Entropy of the five-colouring problem on a three-dimensional net with coordination 3, 4 and 5

The infinite net has sites A, B and C in each cell (x,y,z). The bonds are A–B, A–B(0,1,0), A–C, A–C(0,1,0), A–C(0,0,−1), B–C(1,0,0) and their translates, where a bare letter means cell 0. Each site has one of the colours a, b, c, d, e, and δᵢⱼ is 1 for equal colours and 0 otherwise. The Boltzmann weight has a factor (1 − δᵢⱼ) for each bond. Z sums these weights on a box of N sites with free boundaries. Bound p = lim (ln Z)/N, the entropy per site.

Bounds are rounded outwards (lower ones down, upper ones up). Gaps and percentages come from the printed numbers.

Label sublattices by x mod 2, and give the states a, b, c, d, e independent probabilities (1/3, 1/3, 1/3, 0, 0) on A₀, B₁ and C₁; (0, 0, 0, 1/2, 1/2) on A₁, B₀ and C₀, which breaks no exclusion. No state has an entropy above p, so p ≥ 0.8958.

Order the sites by z, then y, then x, then letter, and write the weight as a product of one factor W per site, which depends on that site and on a few earlier ones, its shield. Summing over the last site turns its W into a number R(shield), and so on backwards, so each site multiplies Z by between min R and max R. Moving a positive factor from some sites in one W to their translates in another leaves p unchanged, and can make R more even. Each site is numbered 0, and its shield 1, 2, … is the first k of its list, but always includes those before the semicolon, with which it interacts.
A: C(0,0,−1); A(0,−1,0), B(−1,0,0), C(0,1,−1), A(−1,0,0), A(1,−1,0), C(1,0,−1), C(1,1,−1)
B: A, A(0,−1,0); A(1,−1,0), C(1,0,−1), C(1,−1,0), C(1,1,−1), A(2,−1,0), C(2,0,−1)
C: A, B(−1,0,0), A(0,−1,0); C(0,−1,0), C(−1,0,0), C(1,−1,0), C(−1,−1,0), C(0,−2,0)
Shield states are listed up to permuting the colours. States that break an exclusion within the shield cannot occur, and are left out.

With nothing moved, only the sites that interact with site 0 matter.
A: W = (1 − δ₀₁), and R = 4 always.
B: W = (1 − δ₀₁)(1 − δ₀₂), so R(aa) = 4, R(ab) = 3.
C: W = (1 − δ₀₁)(1 − δ₀₂)(1 − δ₀₃), so R(aaa) = 4, R(aab) = R(aba) = R(abb) = 3, R(abc) = 2.
Hence 4 × 3 × 2 ≤ e^(3p) ≤ 4 × 4 × 4, and 1.059 ≤ p ≤ 1.387.

At k = 2, move factors from 1,2 of B to 0,2 of A and 1,3 of C to 0,2 of A.
A: W = (1 − δ₀₁) · (4/3)^(2δ₀₂), so R(aa) = 4, R(ab) = 16/9 + 3 = 43/9.
B: W = (1 − δ₀₁)(1 − δ₀₂) · (3/4)^δ₁₂, and R = 4×3/4 = 3 always.
C: W = (1 − δ₀₁)(1 − δ₀₂)(1 − δ₀₃) · (3/4)^δ₁₃, so R(aaa) = R(aab) = R(abb) = 4×3/4 = 3, R(aba) = 3×3/4 = 9/4, R(abc) = 2.
Hence 4 × 3 × 2 ≤ e^(3p) ≤ 43/9 × 3 × 3, and 1.059 ≤ p ≤ 1.254.

At k = 4, move factors from 1,2 of A to 4,0 of A; 1,3 of A to 4,0 of B; 1,2 of B to 0,2 of A; 1,2 of C to 0,3 of A; 1,3 of C to 0,2 of A and 2,3 of C to 0,3 of B.
A: W = (1 − δ₀₁) · (6/7)^(δ₀₄ − δ₁₂) · (13/12)^δ₁₃ · (4/3)^δ₀₂ · (5/4)^(δ₀₂ + δ₀₃), so R(aaaa) = R(abaa) = 91/18, R(aaab) = 39/8, R(aaba) = 119/24, R(aabb) = 19/4, R(aabc) = 115/24, R(abab) = 403/84, R(abac) = 1235/252, R(abba) = 25/12 + 3 = 61/12, R(abbb) = 67/14, R(abbc) = 415/84, R(abca) = 59/12, R(abcb) = 10/7 + 5/4 + 2 = 131/28, R(abcc) = 199/42, R(abcd) = 401/84.
B: W = (1 − δ₀₁)(1 − δ₀₂) · (12/13)^δ₀₄ · (3/4)^δ₁₂ · (5/4)^δ₀₃, so R(aaab) = 153/52, R(aaba) = 51/16, R(aabb) = 81/26, R(aabc) = 651/208, R(abac) = R(abbc) = 12/13 + 2 = 38/13, R(abca) = R(abcb) = 5/4 + 2 = 13/4, R(abcc) = 41/13, R(abcd) = 165/52, and otherwise R = 3.
C: With the exclusion already obeyed on 3–4, W = (1 − δ₀₁)(1 − δ₀₂)(1 − δ₀₃) · (4/5)^(δ₁₂ + δ₁₃ + δ₂₃), so R(aaab) = 4×64/125 = 256/125, R(abca) = R(abcb) = R(abcd) = 2, and otherwise R = 12/5.
Hence 131/28 × 38/13 × 2 ≤ e^(3p) ≤ 61/12 × 13/4 × 12/5, and 1.102 ≤ p ≤ 1.227.

Next, arbitrary moved factors are optimized for each side separately, the lower one by a local search. The upper bound is then the Markov entropy decomposition, which replaces the entropy per site by that of a site given its shield. Gaps are relative to Δ ≈ 1.17, the midpoint of the best bounds.
k | shield states | p ≥ | p ≤ | gap/Δ | time
1 | 8 | 1.059 | 1.387 | 28% | 0.1 s
2 | 9 | 1.059 | 1.254 | 17% | 0.1 s
3 | 15 | 1.098 | 1.195 | 8.3% | 0.1 s
4 | 40 | 1.135 | 1.189 | 4.6% | 0.1 s
5 | 111 | 1.141 | 1.188 | 4.0% | 0.1 s
6 | 450 | 1.155 | 1.187 | 2.7% | 0.3 s
7 | 1,959 | 1.158 | 1.184 | 2.2% | 0.8 s
8 | 8,970 | 1.158 | 1.180 | 1.9% | 6 s

Adding B(−1,0,0) for A and A(1,−1,0) for B at k = 3 divides the gap by 2.0, while adding A(−1,0,0) for A, C(1,−1,0) for B and C(−1,0,0) for C at k = 5 removes 13% of it. The Bethe approximation, 1.1632, is not excluded by the bounds. At k = 6, the upper bound is 1.387 with nothing moved, no better with one-site factors, 1.211 with pairs and 1.187 with triples, as with all factors.